Building the Kantorovich potential of three atoms on 9 sites of a square lattice

A finite lattice model has three atoms, at most one per site. The sites are A (0,0), B (1,0), C (0,1), D (1,1), E (2,1), F (0,2), G (1,2), H (2,2), J (3,2):

  A B
  C D E
  F G H J

The soft-core pair energy 200/(1 + r⁶/64) is rounded to w = 197, 178, 100, 68, 22, 16, 12, 6 at squared distances r² = 1, 2, 4, 5, 8, 9, 10, 13. The mean occupations are ρ = A 0.25, B 0.45, C 0.3, D 0.35, E 0.15, F 0.2, G 0.45, H 0.45, J 0.4. A plan is a mixture of configurations (lists of occupied sites) with these means, and V is the least mean repulsion of any plan. No quantum state with these occupations has less.

The pair energies are
    B   C   D   E   F   G   H   J
A 197 197 178  68 100  68  22   6
B     178 197 178  68 100  68  22
C         197 100 197 178  68  12
D             197 178 197 178  68
E                  68 178 197 178
F                     197 100  16
G                         197 100
H                             197

Given any potential u on the sites, call a configuration's repulsion minus its sum of u its net energy. If c is the lowest of the 84 net energies, averaging gives V ≥ c + Σ u_i ρ_i. Start from the potential of ρ less the one unit of charge nearest the site (its own first), rounded: u = A 135, B 188, C 230, D 325, E 283, F 171, G 271, H 227, J 87. The lowest are AEG, CEH, with c = 314 − 135 − 283 − 271 = −375, so V ≥ −375 + 636.65 = 261.65.

If every lowest configuration has at most k atoms in a set S, but ρ(S) > k, raising u on S by δ gains δ(ρ(S) − k), until a fuller configuration ties. Each step scans many sets for an S with a large gain. It lists the configurations that are lowest, then one that ties with them soonest and its present net energy.
1. S = BGHJ has ρ = 1.75 but gets 1 from AEG, CEH. BFH has 2 there, at 236 − 188 − 171 − 227 = −350, so δ = 25. Now u = (135, 213, 230, 325, 283, 171, 296, 252, 112), c = −400, V ≥ 280.4.
2. S = D has ρ = 0.35 but gets none from AEG, BFH, CEH. CDJ has 1 there, at 277 − 230 − 325 − 112 = −390, so δ = 10. Now u = (135, 213, 230, 335, 283, 171, 296, 252, 112), c = −400, V ≥ 283.9.
3. S = ABD has ρ = 1.05 but gets at most 1 from AEG, BFH, CDJ, CEH. BDJ has 2 there, at 287 − 213 − 335 − 112 = −373, so δ = 27. Now u = (162, 240, 230, 362, 283, 171, 296, 252, 112), c = −427, V ≥ 285.25.
4. S = DGH has ρ = 1.25 but gets 1 from AEG, BDJ, BFH, CDJ. AGH has 2 there, at 287 − 162 − 296 − 252 = −423, so δ = 4. Now u = (162, 240, 230, 366, 283, 171, 300, 256, 112), c = −431, V ≥ 286.25.
5. S = FGJ has ρ = 1.05 but gets 1 from AEG, AGH, BDJ, BFH, BGH, CDJ. BGJ has 2 there, at 222 − 240 − 300 − 112 = −430, so δ = 1. Now u = (162, 240, 230, 366, 283, 172, 301, 256, 113), c = −432, V ≥ 286.3.

The lowest configurations can now be mixed into ρ, and such a plan attains the bound:
probability | configuration | repulsion | sum of u
0.3 | CDJ | 197 + 12 + 68 = 277 | 709
0.2 | BFH | 68 + 68 + 100 = 236 | 668
0.15 | AEG | 68 + 68 + 178 = 314 | 746
0.15 | BGH | 100 + 68 + 197 = 365 | 797
0.1 | AGH | 68 + 22 + 197 = 287 | 719
0.05 | BDJ | 197 + 22 + 68 = 287 | 719
0.05 | BGJ | 100 + 22 + 100 = 222 | 654
Hence V = 0.3·277 + 0.2·236 + 0.15·314 + 0.15·365 + 0.1·287 + 0.05·287 + 0.05·222 = 286.3, which is 218.1 below the mean field, Σ_{i<j} w_ij ρ_i ρ_j ≈ 504.4. Relative to that 218.1, the gap was 11% initially, 2.7% after step 1, 0.48% after step 3 and 0.023% after step 4.

Since c doesn't depend on ρ, the same u is a tangent bound for every other density:
charge moved | tangent bound | exact | an optimal plan
0.1 from D to A | 286.3 − 0.1·204 = 265.9 | 268.55 | 0.2 AGH + 0.2 CDJ + 0.15 AEG + 0.15 BFH + 0.1 BCH + 0.1 BGJ + 0.05 BDJ + 0.05 BFJ
0.15 from C to F | 286.3 − 0.15·58 = 277.6 | 280.15 | 0.35 BFH + 0.15 AEG + 0.15 CDJ + 0.15 DGJ + 0.1 AGH + 0.05 BDJ + 0.05 BGJ
0.2 from A to B | 286.3 + 0.2·78 = 301.9 | 306.6 | 0.25 BGH + 0.2 BFH + 0.2 CDJ + 0.15 BGJ + 0.1 CDE + 0.05 AEG + 0.05 BDJ
0.45 from B to F | 286.3 − 0.45·68 = 255.7 | 317.4 | 0.35 DFJ + 0.25 AGH + 0.15 CFH + 0.1 EFG + 0.05 CEF + 0.05 CGH + 0.05 CGJ